The lowest π level of NBe¹⁰⁺ at R = 0.97, by local energies

In atomic units and in the 3D continuum, one electron has h = −∇²/2 − 7/r₁ − 4/r₂, with the two centres fixed 0.97 apart. Bound its lowest energy E with angular momentum 1 about the axis.

Final and intermediate bounds are rounded outwards (lower ones down, upper ones up), with their coefficients and those of P rounded in the safe direction. Gaps come from the printed bounds.

1. The united atom. Giving the centres 7/11 and 4/11 of the kinetic energy makes h an average of two atoms of charge 11, whose lowest level here has n = 2: E ≥ −11²/8 = −15.125.

2. Separation. Put ξ = (r₁ + r₂)/0.97, η = (r₂ − r₁)/0.97, x = (1 − η)/2 and ψ = ρe^(iφ)·(ξ + c)^σ·e^(βη − pξ)P(x), with σ = 10.67/(2p) − 2. Then hψ/ψ + 2p²/0.97² = (GP/P − f)/(2r₁r₂), where y = 1/(ξ + c),
f = σ[2pc + σ + 3 − 2(p(c² − 1) + c(σ + 1))y + (σ − 1)(c² − 1)y²] and GP = x(1 − x)(4(p² − β²)P + 4βP′ − P″) + (1 − 2x)((4β − 2.91)P − 2P′).
By Barta's inequality, P > 0 and GP ≥ P·max f prove that h, at angular momentum 1, is at least −2p²/R², with R the distance between the centres. P comes from the power series, and a polynomial is nonnegative on [0, 1] if its coefficients' running sums are. Here ρ and φ are cylindrical coordinates.
At p = 2.35, σ = 10.67/4.7 − 2 ≈ 0.27021, and c = 0.78 gives f ≤ 1.875 − 0.038y + 0.078y² ≤ 1.879 for 0 < y ≤ 1/1.78.
With β = 0.8, P = 1 − 0.8x + 2.4x² has GP − 1.879P = 0.011 + 0.0612x + 3.4164x² + 45.744x³ − 46.872x⁴, with running sums 0.011, 0.0722, 3.4886, 49.2326, 2.3606.
So E ≥ −2·2.35²/0.97² ≥ −11.7388.
At p = 2.2, σ = 10.67/4.4 − 2 = 0.425, and c = 0.74 gives f ≤ 2.840 − 0.050y + 0.111y² ≤ 2.848 for 0 < y ≤ 1/1.74.
With β = 1, P = 1 − 0.88x + 1.28x² − 0.22x³ + 0.69x⁴ has GP − 2.848P = 0.002 + 0.00704x − 0.00864x² + 0.13396x³ + 9.22658x⁴ + 1.4334x⁵ − 10.5984x⁶, with running sums 0.002, 0.00904, 0.0004, 0.13436, 9.36094, 10.79434, 0.19594.
So E ≥ −2·2.2²/0.97² ≥ −10.2881.
At p = 2.178, σ = 10.67/4.356 − 2 ≈ 0.44949, and c = 0.737 gives f ≤ 2.9936 − 0.0658y + 0.1131y² ≤ 2.9936 for 0 < y ≤ 1/1.737.
With β = 1, P = 1 − 0.952x + 1.165x² − 0.383x³ + 0.454x⁴ + 0.045x⁵ + 0.164x⁶ has GP − 2.9936P = 0.0004 + 0.0009632x + 0.000981328x² + 0.000894912x³ + 0.011814272x⁴ + 0.006472032x⁵ + 5.357042576x⁶ − 2.511526416x⁷ − 2.455856704x⁸, with running sums 0.0004, 0.0013632, 0.002344528, 0.00323944, 0.015053712, 0.021525744, 5.37856832, 2.867041904, 0.4111852.
So E ≥ −2·2.178²/0.97² ≥ −10.0833.

3. A trial state. Take ρe^(iφ)·e^(−2ξ)Y with Y = 1 + η + η² + 0.4η³. The volume element is (ξ² − η²)dξ dη. So for charges Z₁ and Z₂ and a decay rate w in ξ, ⟨h⟩ = 2⟨w²(ξ² − 1) + (1 − η²)Y′²/Y² − R(Z₁ + Z₂)ξ − R(Z₁ − Z₂)η⟩/(R²⟨ξ² − η²⟩), with separate averages over ξ and η. The prefactor is harmonic, so it only changes the weights. The weight (ξ² − 1)e^(−4ξ) on ξ > 1 gives ⟨ξ⟩ = 1.55 and ⟨ξ²⟩ = 2.55. Also
Y² = 1 + 2η + 3η² + 2.8η³ + 1.8η⁴ + 0.8η⁵ + 0.16η⁶ and (1 − η²)Y′² = 1 + 4η + 5.4η² + 0.8η³ − 4.96η⁴ − 4.8η⁵ − 1.44η⁶.
The weight (1 − η²)Y² has mean 74/63 on |η| < 1, and gives ⟨η⟩ = 356/925, ⟨η²⟩ = 3163/10175 and ⟨(1 − η²)Y′²/Y²⟩ = 4164/4625. So
⟨h⟩ ≈ 2(2²·1.55 + 0.9003243 − 10.67·1.55 − 2.91·0.3848649)/(0.97²(2.55 − 0.3108600)), and ⟨h⟩ ≤ −10.0228.

Result: −10.0833 ≤ E ≤ −10.0228. Relative to the trial state's total binding, 10.0228, the gaps are 50.9% (united atom), 17.1% (P of degree 2), 2.6% (P of degree 4) and 0.60% (P of degree 6). Numerical separation gives −10.0271 (uncertified), 0.0562 above the lower bound and 0.0043 below the upper. At p = 2.178, the best functions of ξ and η would have max f ≈ 2.98721 and min GP/P ≈ 3.04646 (uncertified), where the proof has 2.9936 for both.
With the centres' own energy 28/0.97, the total lies between 18.7826 and 18.8432, at least 24.9076 above the separated limit −49/8.

Second case. One electron has h = −∇²/2 − 7/r₁ − 4/r₂, with the two centres fixed 1.5 apart.

1. The united atom. As in the last case.

2. Separation. Put ξ = (r₁ + r₂)/1.5, η = (r₂ − r₁)/1.5, x = (1 − η)/2 and ψ = ρe^(iφ)·(ξ + c)^σ·e^(βη − pξ)P(x), with σ = 16.5/(2p) − 2. Then hψ/ψ + 2p²/1.5² = (GP/P − f)/(2r₁r₂), where y = 1/(ξ + c),
f = σ[2pc + σ + 3 − 2(p(c² − 1) + c(σ + 1))y + (σ − 1)(c² − 1)y²] and GP = x(1 − x)(4(p² − β²)P + 4βP′ − P″) + (1 − 2x)((4β − 4.5)P − 2P′).
At p = 3.4, σ = 16.5/6.8 − 2 ≈ 0.42647, and c = 0.8 gives f ≤ 3.79 + 0.08y + 0.09y² ≤ 3.87 for 0 < y ≤ 1/1.8.
With β = 1.7, P = 1 − 0.8x + 3.7x² + 2.3x³ + 8.7x⁴ has GP − 3.87P = 0.03 + 0.496x + 0.607x² − 0.571x³ + 360.529x⁴ − 54.708x⁵ − 301.716x⁶, with running sums 0.03, 0.526, 1.133, 0.562, 361.091, 306.383, 4.667.
So E ≥ −2·3.4²/1.5² = −2312/225 ≥ −10.276.
At p = 3.26, σ = 16.5/6.52 − 2 ≈ 0.53067, and c = 0.8 gives f ≤ 4.642 − 0.054y + 0.090y² ≤ 4.642 for 0 < y ≤ 1/1.8.
With β = 1.9, P = 1 − 0.8x + 2.3x² + 1.2x³ + 4.2x⁴ + 5.8x⁵ has GP − 4.642P = 0.058 + 0.024x + 0.52668x² + 0.90784x³ − 0.87384x⁴ + 373.9476x⁵ − 211.44736x⁶ − 162.80832x⁷, with running sums 0.058, 0.082, 0.60868, 1.51652, 0.64268, 374.59028, 163.14292, 0.3346.
So E ≥ −2·3.26²/1.5² ≥ −9.447.
At p = 3.18, σ = 16.5/6.36 − 2 ≈ 0.59434, and c = 0.787 gives f ≤ 5.112 − 0.052y + 0.092y² ≤ 5.112 for 0 < y ≤ 1/1.787.
With β = 2, P = 1 − 0.81x + 1.5x² + 0.37x³ + 1.85x⁴ + 2.29x⁵ + 3.42x⁶ has GP − 5.112P = 0.008 + 0.03532x + 0.038224x² − 0.077864x³ + 0.219752x⁴ − 0.096072x⁵ + 246.454784x⁶ − 160.471952x⁷ − 83.617632x⁸, with running sums 0.008, 0.04332, 0.081544, 0.00368, 0.223432, 0.12736, 246.582144, 86.110192, 2.49256.
So E ≥ −2·3.18²/1.5² ≥ −8.989.

3. A trial state. Take ρe^(iφ)·e^(−2.86ξ)Y with Y = 1 + 1.7η + 2η² + 2.3η³ + 1.6η⁴. The weight (ξ² − 1)e^(−5.72ξ) on ξ > 1 gives ⟨ξ⟩ = 33049/24024 and ⟨ξ²⟩ ≈ 1.9620. Also
Y² = 1 + 3.4η + 6.89η² + 11.4η³ + 15.02η⁴ + 14.64η⁵ + 11.69η⁶ + 7.36η⁷ + 2.56η⁸ and (1 − η²)Y′² = 2.89 + 13.6η + 36.57η² + 63.36η³ + 59.35η⁴ + 11.36η⁵ − 57.85η⁶ − 88.32η⁷ − 40.96η⁸.
The weight (1 − η²)Y² has mean about 2.86645 on |η| < 1, and gives ⟨η⟩ ≈ 0.59942, ⟨η²⟩ ≈ 0.44509 and ⟨(1 − η²)Y′²/Y²⟩ ≈ 2.6270. So
⟨h⟩ ≈ 2(2.86²·0.962 + 2.6270 − 16.5·1.3757 − 4.5·0.59942)/(1.5²(1.9620 − 0.44509)), and ⟨h⟩ ≤ −8.731.

Result: −8.989 ≤ E ≤ −8.731. Relative to the trial state's total binding, 8.731, the gaps are 73.2% (united atom), 17.7% (P of degree 4), 8.2% (P of degree 5) and 3.0% (P of degree 6). Numerical separation gives −8.734 (uncertified). At p = 3.18, the best functions of ξ and η would have max f ≈ 5.1069 and min GP/P ≈ 5.5351 (uncertified), where the proof has 5.112 for both.
With the centres' own energy 28/1.5, the total lies between 9.677 and 9.936, at least 15.802 above the separated limit −49/8.